Order of two Bloch levels at M in a hexagonal lattice with space group P6mm

A particle in the infinite continuum has H = −∇² + V, with

V = 0.3 C₁ − 0.2 C₂
C₁ = [cos x + cos y + cos(x − y)] cos z
C₂ = sin 2z

The coordinates are the phases bᵢ·r of the cell's reciprocal basis, so ∇² = ∂x² + ∂x∂y + ∂y² + 0.5∂z², with energies in units of ħ²b₁²/2m. Reciprocal vectors G = (h, j, l) have integer entries, and |G|² = h² + hj + j² + 0.5l².

At Bloch vector k = (1/2, 0, 0), sector A is even under (x, y, z) → (−x, −x + y, z) and (x, x − y, z). Sector B is even under (x, x − y, z), and odd under (−x, −x + y, z). Bound their lowest levels, E_A and E_B, and Δ = E_B − E_A.

Bounds and percentage ranges are rounded outwards (lower limits down, upper ones up). Percentages, and bounds on Δ for this V, come from the printed numbers.

Term by term V ≥ −(0.3×3 + 0.2×1) = −1.1, and subdividing the cell proves V ≥ v = −0.975.

Sector A has symmetrized waves of kinetic energy 0.25, 0.75, 0.75, …, of which 13 are needed.

function | kinetic energy t | mean square
f₁ = cos(x/2) | 0.25 | 1/2
f₂ = cos(x/2) cos z | 0.75 | 1/4
f₃ = cos(x/2 − y) cos z | 1.25 | 1/4
f₄ = cos(x/2 − y) sin z | 1.25 | 1/4
f₅ = cos(3x/2 − y) + cos(x/2 + y) | 1.75 | 1
f₆ = cos(3x/2 − y) cos z + cos(x/2 + y) cos z | 2.25 | 1/2
f₇ = cos(x/2) cos 2z | 2.25 | 1/4
f₈ = cos(x/2) sin 2z | 2.25 | 1/4
f₉ = cos(3x/2) cos z | 2.75 | 1/4
f₁₀ = cos(3x/2 − 2y) + cos(x/2 − 2y) | 3.25 | 1
f₁₁ = cos(3x/2 − y) cos 2z + cos(x/2 + y) cos 2z | 3.75 | 1/2
f₁₂ = cos(3x/2 − 2y) cos 2z + cos(x/2 − 2y) cos 2z | 5.25 | 1/2
f₁₃ = cos(x/2 − y) sin 3z | 5.25 | 1/4

C₁f₁ = (1/2) f₂ + f₃ + (1/2) f₆ + (1/2) f₉
C₂f₁ = f₈
Vf₁ = 0.15 f₂ + 0.3 f₃ + 0.15 f₆ − 0.2 f₈ + 0.15 f₉
C₁f₃ = (1/2) f₁ + (1/4) f₅ + (1/2) f₇ + (1/4) f₁₀ + (1/4) f₁₁ + (1/4) f₁₂
C₂f₃ = (1/2) f₄ + (1/2) f₁₃
Vf₃ = 0.15 f₁ − 0.1 f₄ + 0.075 f₅ + 0.15 f₇ + 0.075 f₁₀ + 0.075 f₁₁ + 0.075 f₁₂ − 0.1 f₁₃

So f₁ has energy θ = 0.25, and squared couplings (after normalization) w₂ = 0.15²/2 = 0.01125, w₃ = 0.3²/2 = 0.045, w₆ = 0.15² = 0.0225, w₈ = 0.2²/2 = 0.02 and w₉ = 0.15²/2 = 0.01125. Orthogonal to f₁ and f₃, H ≥ t + v ≥ 0.75 − 0.975 = −0.225. So E = −0.251 is a lower bound if the Schur complement of H − E on f₁ and f₃ is nonnegative. Each other function lowers that by at most the product of its couplings over t + v − E, which leaves 1/2 × [[a, b], [b, c]], with
a = 0.501 − 0.01125/0.026 − 0.0425/1.526 − 0.01125/2.026 ≥ 0.0349
c = 0.7505 − 0.005/0.526 − 0.01125/1.026 − 0.01125/1.526 − 0.01125/2.526 − 0.005625/3.026 − 0.010625/4.526 ≥ 0.7139
b = 0.15
As a > 0 and ac ≥ b², E_A ≥ −0.251. From above, f₁ + u f₃ has energy (0.25 + 0.3 u + 0.625 u²)/(1 + 0.5 u²), and u = −0.29 gives E_A ≤ 0.207.

Sector B starts at t = 0.25, 0.75, 0.75, …, of which twelve are needed.

function | t | mean square
g₁ = sin(x/2) | 0.25 | 1/2
g₂ = sin(x/2) sin z | 0.75 | 1/4
g₃ = sin(x/2) cos z | 0.75 | 1/4
g₄ = sin(3x/2 − y) + sin(x/2 + y) | 1.75 | 1
g₅ = sin(3x/2) | 2.25 | 1/2
g₆ = sin(3x/2 − y) cos z + sin(x/2 + y) cos z | 2.25 | 1/2
g₇ = sin(x/2) sin 2z | 2.25 | 1/4
g₈ = sin(x/2) cos 2z | 2.25 | 1/4
g₉ = sin(3x/2) cos z | 2.75 | 1/4
g₁₀ = sin(3x/2 − y) cos 2z + sin(x/2 + y) cos 2z | 3.75 | 1/2
g₁₁ = sin(3x/2) cos 2z | 4.25 | 1/4
g₁₂ = sin(x/2) sin 3z | 4.75 | 1/4

C₁g₁ = −(1/2) g₃ + (1/2) g₆ + (1/2) g₉
C₂g₁ = g₇
Vg₁ = −0.15 g₃ + 0.15 g₆ − 0.2 g₇ + 0.15 g₉
C₁g₃ = −(1/4) g₁ + (1/4) g₄ + (1/4) g₅ − (1/4) g₈ + (1/4) g₁₀ + (1/4) g₁₁
C₂g₃ = (1/2) g₂ + (1/2) g₁₂
Vg₃ = −0.075 g₁ − 0.1 g₂ + 0.075 g₄ + 0.075 g₅ − 0.075 g₈ + 0.075 g₁₀ + 0.075 g₁₁ − 0.1 g₁₂

Here θ = 0.25, and w₃ = 0.15²/2 = 0.01125, w₆ = 0.15² = 0.0225, w₇ = 0.2²/2 = 0.02 and w₉ = 0.15²/2 = 0.01125. Keeping g₁ and g₃, with E = −0.236 below 0.75 − 0.975:
a = 0.486 − 0.0425/1.511 − 0.01125/2.011 ≥ 0.4522
c = 0.493 − 0.005/0.011 − 0.01125/1.011 − 0.0084375/1.511 − 0.005625/3.011 − 0.0028125/3.511 − 0.005/4.011 ≥ 0.0178
b = −0.075
As a > 0 and ac ≥ b², E_B ≥ −0.236. From above, g₁ + u g₃ has energy (0.25 − 0.15 u + 0.375 u²)/(1 + 0.5 u²), and u = 0.29 gives E_B ≤ 0.229.

So far −0.443 ≤ Δ ≤ 0.48, which leaves the order open. Now let P project on a sector's n functions of least kinetic energy, listed above or not. Ritz's upper bound ignores the rest. Schur's lower bound keeps the couplings to them, but lowers V to −0.975 among them. Aronszajn's lowers W = V + 0.975 ≥ 0 to WP(PWP)⁻¹PW, and also bounds the second level, which Temple's inequality needs.

sector | n | Ritz (upper) | Schur | Aronszajn | Temple | (upper − best lower)/splitting | time
A | 1 | 0.25 | −0.26 | −0.24 | no bound | 947% | 4 ms
A | 4 | 0.23 | 0.01 | 0.04 | −1.78 | 367% | 4 ms
A | 12 | 0.158 | 0.146 | 0.147 | 0.092 | 21% | 5 ms
A | 33 | 0.15017 | 0.15002 | 0.15003 | 0.14789 | 0.27% | 7 ms
A | 74 | 0.15004647 | 0.15004568 | 0.15004569 | 0.15002354 | 0.0015% | 13 ms
B | 1 | 0.25 | −0.25 | −0.24 | no bound | 947% | 3 ms
B | 3 | 0.228 | 0.180 | 0.182 | 0.073 | 89% | 3 ms
B | 9 | 0.2063 | 0.1991 | 0.1993 | 0.1781 | 14% | 4 ms
B | 21 | 0.20189 | 0.20177 | 0.20177 | 0.20052 | 0.23% | 5 ms
B | 48 | 0.20179086 | 0.20179048 | 0.20179049 | 0.20178304 | 0.00072% | 9 ms

Hence 0.05174402 ≤ Δ ≤ 0.05174517, and A is lower. Among all the levels at this k (uncertified), E_A is band 1 and E_B is band 2.

First-order perturbation theory gives Δ = 0, missing the splitting. Second order gives 0.25 − 0.01125/0.5 − 0.045/1 − 0.0425/2 − 0.01125/2.5 ≈ 0.156750 for A, which is provably too high, by about 13% of |Δ|. For B it gives 0.25 − 0.01125/0.5 − 0.0425/2 − 0.01125/2.5 ≈ 0.201750, which is provably too low, by 0.078% to 0.079% of |Δ|.

With λV in place of V, the two unrounded second-order sums predict Δ ≈ 0.045 λ².

λ | predicted | certified Δ
−1 | 0.0450 | [0.0517, 0.0518]
0.25 | 0.00281 | [0.00284, 0.00285]
0.5 | 0.0113 | [0.0117, 0.0118]
1 | 0.0450 | [0.0517, 0.0518]
2 | 0.180 | [0.236, 0.237]
4 | 0.720 | [0.808, 0.809]